Rydberg blockade on a 12-site patch of the triangular lattice, at detuning Δ = 0

12 atoms sit on a triangular grid of spacing 1 (dots are empty):
 .   1   2
   3   4   5
 6   7   8
   9  10   .
11  12   .
A radius of 1.3 blockades 23 pairs: 1–2, 1–3, 1–4, 2–4, 2–5, 3–4, 3–6, 3–7, 4–5, 4–7, 4–8, 5–8, 6–7, 6–9, 7–8, 7–9, 7–10, 8–10, 9–10, 9–11, 9–12, 10–12, 11–12. No such pair may be doubly excited. In units of half the Rabi frequency, H = −Σ σˣᵢ − Δk on the allowed configurations, where k counts excited atoms and Δ = 0. Bound the lowest energy E₀.

Bounds, including those on Hψ/ψ, ⟨k⟩ and the cliques' levels, are rounded outwards (lower ones down, upper ones up). Widths come from the printed bounds.

Keeping the blockade only inside the cliques {1,2,4}, {3,6,7}, {5,8}, {9,11,12}, {10} enlarges the space, which can only lower the energy. Each clique is then a superatom whose drive grows as √size, with lowest level −√3 > −1.733, −√2 > −1.415 and −√1 = −1, so E₀ ≥ −3×1.733 − 1.415 − 1 = −7.614.

Off-diagonal elements are ≤ 0, so E₀ ≥ min Hψ/ψ for any ψ > 0 (Barta). The N(k) configurations with k excitations leave at most F(k) atoms free to be excited. Take ψ = 0.65ᵏ. Then Hψ/ψ (last column) is lowest for an excited set that leaves the most free:
k | N | such a set | its free atoms | F | −k/0.65 − 0.65F ≥
0 | 1 | {} | {1…12} | 12 | −7.8
1 | 12 | {11} | {1…8,10} | 9 | −7.39
2 | 43 | {1,5} | {6,7,9,10,11,12} | 6 | −6.98
3 | 52 | {6,10,11} | {1,2,4,5} | 4 | −7.22
4 | 19 | {1,5,6,10} | {11} | 1 | −6.81
5 | 1 | {1,5,6,10,11} | {} | 0 | −7.7
So this ψ gives E₀ ≥ −7.80. From above, ψ = 0.55ᵏ weights the rows by N×0.3025ᵏ ≈ 1, 3.63, 3.93, 1.44, 0.159, 0.00253. The unrounded weights give ⟨k⟩ ≥ 1.6198, so E₀ ≤ −(2/0.55)⟨k⟩ ≤ −5.89.

Now let ψ be any function of k. Barta gives E₀ ≥ −7.15 if every ratio r(k) = ψ(k+1)/ψ(k) has F(k)r(k) ≤ 7.15 − k/r(k−1). Rounding each down:
  r(0) = 7.15/12 → 0.5958
  r(1) = (7.15 − 1/0.5958)/9 → 0.6079
  r(2) = (7.15 − 2/0.6079)/6 → 0.6433
  r(3) = (7.15 − 3/0.6433)/4 → 0.6216
  r(4) = (7.15 − 4/0.6216)/1 → 0.7149
and finally 7.15 − 5/0.7149 ≈ 0.16 ≥ 0. This is a tridiagonal eigenproblem with squared off-diagonals (k+1)F(k) = 12, 18, 18, 16, 5. Rayleigh's upper bound replaces F(k) by its mean (k+1)N(k+1)/N(k), giving 12, 2²×43/12 ≈ 14.3, 3²×52/43 ≈ 10.9, 4²×19/52 ≈ 5.85, 5²×1/19 ≈ 1.32.

Or each excited atom brings its own factor:
atoms | neighbours | factor | true occupation ≈
11 | 11: {9,12} | 0.69 | 0.30
1 | 1: {2,3,4} | 0.73 | 0.22
2 | 2: {1,4,5} | 0.59 | 0.15
5 | 5: {2,4,8} | 0.73 | 0.21
6 | 6: {3,7,9} | 0.69 | 0.27
12 | 12: {9,10,11} | 0.51 | 0.12
3 | 3: {1,4,6,7} | 0.59 | 0.11
8 | 8: {4,5,7,10} | 0.59 | 0.14
10 | 10: {7,8,9,12} | 0.69 | 0.19
9 | 9: {6,7,10,11,12} | 0.51 | 0.04
4 | 4: {1,2,3,5,7,8} | 0.36 | 0.04
7 | 7: {3,4,6,8,9,10} | 0.42 | 0.05
Of the 128 configurations, none is worse than the first of these three:
  {4,6,10,11} excited, none free: −1/0.36 − 3/0.69 ≥ −7.126
  none excited, all free: −2×0.73 − 3×0.59 − 0.36 − 3×0.69 − 0.42 − 2×0.51 ≥ −7.100
  {1,5,6,10,11} excited, none free: −2/0.73 − 3/0.69 ≥ −7.088
So E₀ ≥ −7.126, against −7.80 with one factor.

Barta's and Rayleigh's bounds, each optimized separately, with parameters counted after symmetry and widths relative to the 6.0723 that driving provably gains:
  ψ(k), from the two tridiagonal eigenvalues (5 parameters): [−7.1481, −5.9149], 20%
  a factor per excited atom (12 parameters): [−7.0885, −6.0446], 17%
  × a function of k (16 parameters): [−6.5841, −6.0533], 8.7%
  × a factor per free atom (27 parameters): [−6.1539, −6.0711], 1.4%
  × pair factors at distance 2 in the blockade graph (44 parameters, 0.1 s): [−6.1194, −6.0716], 0.79%
  eigenvector (all 128 configurations): [−6.0724, −6.0723]

Eigenvectors also give E₀ ≥ −5.6429 at Δ = −0.25 and −6.5537 at 0.25. By concavity in Δ, the ground state's ⟨k⟩ lies between 4(6.0723 − 5.6429) = 1.7176 and 4(6.5537 − 6.0723) = 1.9256.